28 strictly correlated electrons in a harmonic dot

In the continuous plane, 28 electrons have the angle-averaged density ρ of oscillator orbitals of unit length. By radial nodes and angular momentum, the occupations are 1 in (0, 0), 2 in (0, 1), 1 in (1, 0), 2 in (0, 2), 2 in (1, 1), 2 in (0, 3), 1 in (2, 0), 2 in (1, 2), 2 in (0, 4), 2 in (2, 1), 2 in (1, 3), 2 in (0, 5), 1 in (3, 0), 2 in (2, 2), 2 in (1, 4) and 2 in (0, 6). Pairs at distance d repel with w = 1/d. V is the least mean repulsion of any plan, a joint distribution of the 28 positions with density ρ.

Bounds on V and on integrals are rounded outwards (lower ones down, upper ones up), and percentages come from the printed numbers unless stated otherwise. The tangent's constant term is rounded down.

For a closed-form bound, project each position stereographically to a unit vector X in three dimensions, with r = 1.7 on the equator. Then 1/d = cc′/|X − X′| for c² = 3.4/(2.89 + r²). By its tangent in |X − X′|² near 1.45², 1/|X − X′| is at least 0.7064 + 0.328 X·X′. The pair sums are squares of Σc and ΣcX less self-terms, and a mean square is at least the squared mean. With ∫ρc ≥ 19.90, ∫ρc² ≤ 14.94 and |∫ρcX| ≥ 0.11, this gives V ≥ ½[0.7064(19.90² − 14.94) + 0.328(0.11² − 14.94)] ≥ 132.

Upper bounds. The mean number N(r) within r is 1, 2, … at r = 0.519, 0.740, 0.907, 1.05, 1.18, 1.30, 1.42, 1.52, 1.62, 1.72, 1.81, 1.91, 2.00, 2.09, 2.18, 2.27, 2.36, 2.46, 2.55, 2.64, 2.73, 2.82, 2.92, 3.03, 3.15, 3.30, 3.51. Cut ρ into 2800 thin annuli of equal weight, deal them into 100 equally likely configurations, optimize each one's angles and rotate it at random. Placing electrons at N(r) = t, 1 + t, 2 + t, … for 0 < t < 1 gives V ≤ 162.801, the zigzag t, 2 − t, 2 + t, 4 − t, 4 + t, … gives 162.711, and annealing the deal gives 162.536 (20 s).

Lower bounds. Suppose w ≥ g = u(r) + u(r′) + Σ_{l≤L} K_l(r, r′) cos lθ at all radii and mutual angles θ, where each kernel K_l is positive semidefinite. Summed over all pairs and self-pairs, its term is a sum of squared multipole moments, which average at least those of ρ (zero for l > 0). So V ≥ 27∫ρu + ½∬ρρK₀ − ½Σ∫ρK_l(r, r). A semidefinite program finds g in 22 radial splines, and interval arithmetic checks it everywhere, lowering it slightly where needed. Gaps to the best plan are relative to its repulsion:
L | unknowns | V ≥ | gap | time | g at r = r′ = 2.1
0 | 253 | 102.087 | 37% | 5 s | 0.238
1 | 506 | 133.749 | 18% | 6 s | 0.337 + 0.160 cos θ
2 | 759 | 147.433 | 9.3% | 7 s | 0.396 + 0.246 cos θ + 0.088 cos 2θ
3 | 1012 | 154.334 | 5.0% | 9 s | 0.436 + 0.305 cos θ + 0.137 cos 2θ + 0.053 cos 3θ
4 | 1265 | 158.048 | 2.8% | 11 s | 0.467 + 0.355 cos θ + 0.179 cos 2θ + 0.088 cos 3θ + 0.035 cos 4θ
6 | 1771 | 161.245 | 0.79% | 25 s | 0.509 + 0.424 cos θ + 0.238 cos 2θ + 0.138 cos 3θ + 0.077 cos 4θ + 0.039 cos 5θ + 0.014 cos 6θ
8 | 2277 | 162.172 | 0.22% | 32 s | 0.531 + 0.462 cos θ + 0.271 cos 2θ + 0.167 cos 3θ + 0.101 cos 4θ + 0.059 cos 5θ + 0.032 cos 6θ + 0.015 cos 7θ + 0.005 cos 8θ
12 | 3289 | 162.397 | 0.086% | 62 s | 0.543 + 0.484 cos θ + 0.291 cos 2θ + 0.184 cos 3θ + 0.117 cos 4θ + 0.072 cos 5θ + 0.043 cos 6θ + 0.024 cos 7θ + 0.012 cos 8θ + 0.006 cos 9θ + 0.002 cos 10θ + 0.001 cos 11θ
Terms of g under 0.0005 in size are left out.

So 162.397 ≤ V ≤ 162.536. What follows is uncertified. In the best plan, multipole fluctuations account for 2% of the unrounded gap (l = 1), 3% (l = 2), 3% (l = 3), 2% (l = 4) and 2% (l = 7). The rest is any other l, w − g on the plan's pairs, and discretization.

The bound's derivative approximates the Kantorovich potential v = δV/δρ; a trap −v would balance the repulsion. The last three columns are averages over the best plan, for an electron at r and for the count within r:
r | N(r) | ρ | v − v(3.9) | r² × outward force | distance to nearest neighbour | count's variance
0.23 | 0.21 | 1.2 | 8.67 | 0.02 | 0.97 | 0.2
0.4 | 0.60 | 1.2 | 8.57 | 0.12 | 0.95 | 0.2
0.99 | 3.57 | 1.1 | 7.88 | 1.64 | 0.97 | 0.3
1.4 | 6.86 | 1.0 | 7.08 | 4.36 | 0.99 | 0.3
1.7 | 9.78 | 0.98 | 6.34 | 7.64 | 1.0 | 1.2
2 | 13.04 | 0.88 | 5.50 | 11.89 | 1.0 | 1.2
2.2 | 15.23 | 0.79 | 4.89 | 15.23 | 1.1 | 0.6
2.5 | 18.49 | 0.70 | 3.91 | 20.90 | 1.1 | 0.6
2.8 | 21.75 | 0.60 | 2.92 | 25.48 | 1.2 | 0.6
3.1 | 24.62 | 0.42 | 1.98 | 28.40 | 1.3 | 0.5
3.6 | 27.29 | 0.12 | 0.648 | 30.36 | 1.5 | 0.6
3.9 | 27.80 | 0.038 | 0 | 30.56 | 1.7 | 0.2

How closely the rounded series for g follow w at r = r′ = 2.1:
θ | w | L = 1 | L = 2 | L = 4 | L = 12
15° | 1.824 | 0.492 | 0.710 | 1.045 | 1.451
30° | 0.920 | 0.476 | 0.653 | 0.846 | 0.919
45° | 0.622 | 0.450 | 0.570 | 0.621 | 0.620
60° | 0.476 | 0.417 | 0.475 | 0.450 | 0.476
75° | 0.391 | 0.378 | 0.383 | 0.359 | 0.391
90° | 0.337 | 0.337 | 0.308 | 0.323 | 0.336
105° | 0.300 | 0.296 | 0.256 | 0.300 | 0.300
120° | 0.275 | 0.257 | 0.229 | 0.271 | 0.275
150° | 0.246 | 0.198 | 0.227 | 0.232 | 0.245
180° | 0.238 | 0.177 | 0.238 | 0.238 | 0.237

Each program's dual is a relaxed pair distribution. In any plan 28 + 2⟨Σ_{i<j} cos lθ⟩ is a mean square, but these distributions need to keep it nonnegative only for l ≤ L:
l | L = 1 | L = 2 | L = 4 | L = 12 | plan
1 | 0.1 | 0.2 | 0.1 | 0.2 | 0.3
2 | −719 | 0.3 | 0.5 | 1.0 | 0.8
3 | 108 | −705 | 2.8 | 0.6 | 1.2
4 | 757 | 123 | 1.4 | 1.9 | 1.4
5 | −100 | 84 | −630 | 9 | 10
6 | −670 | 717 | 151 | 6 | 6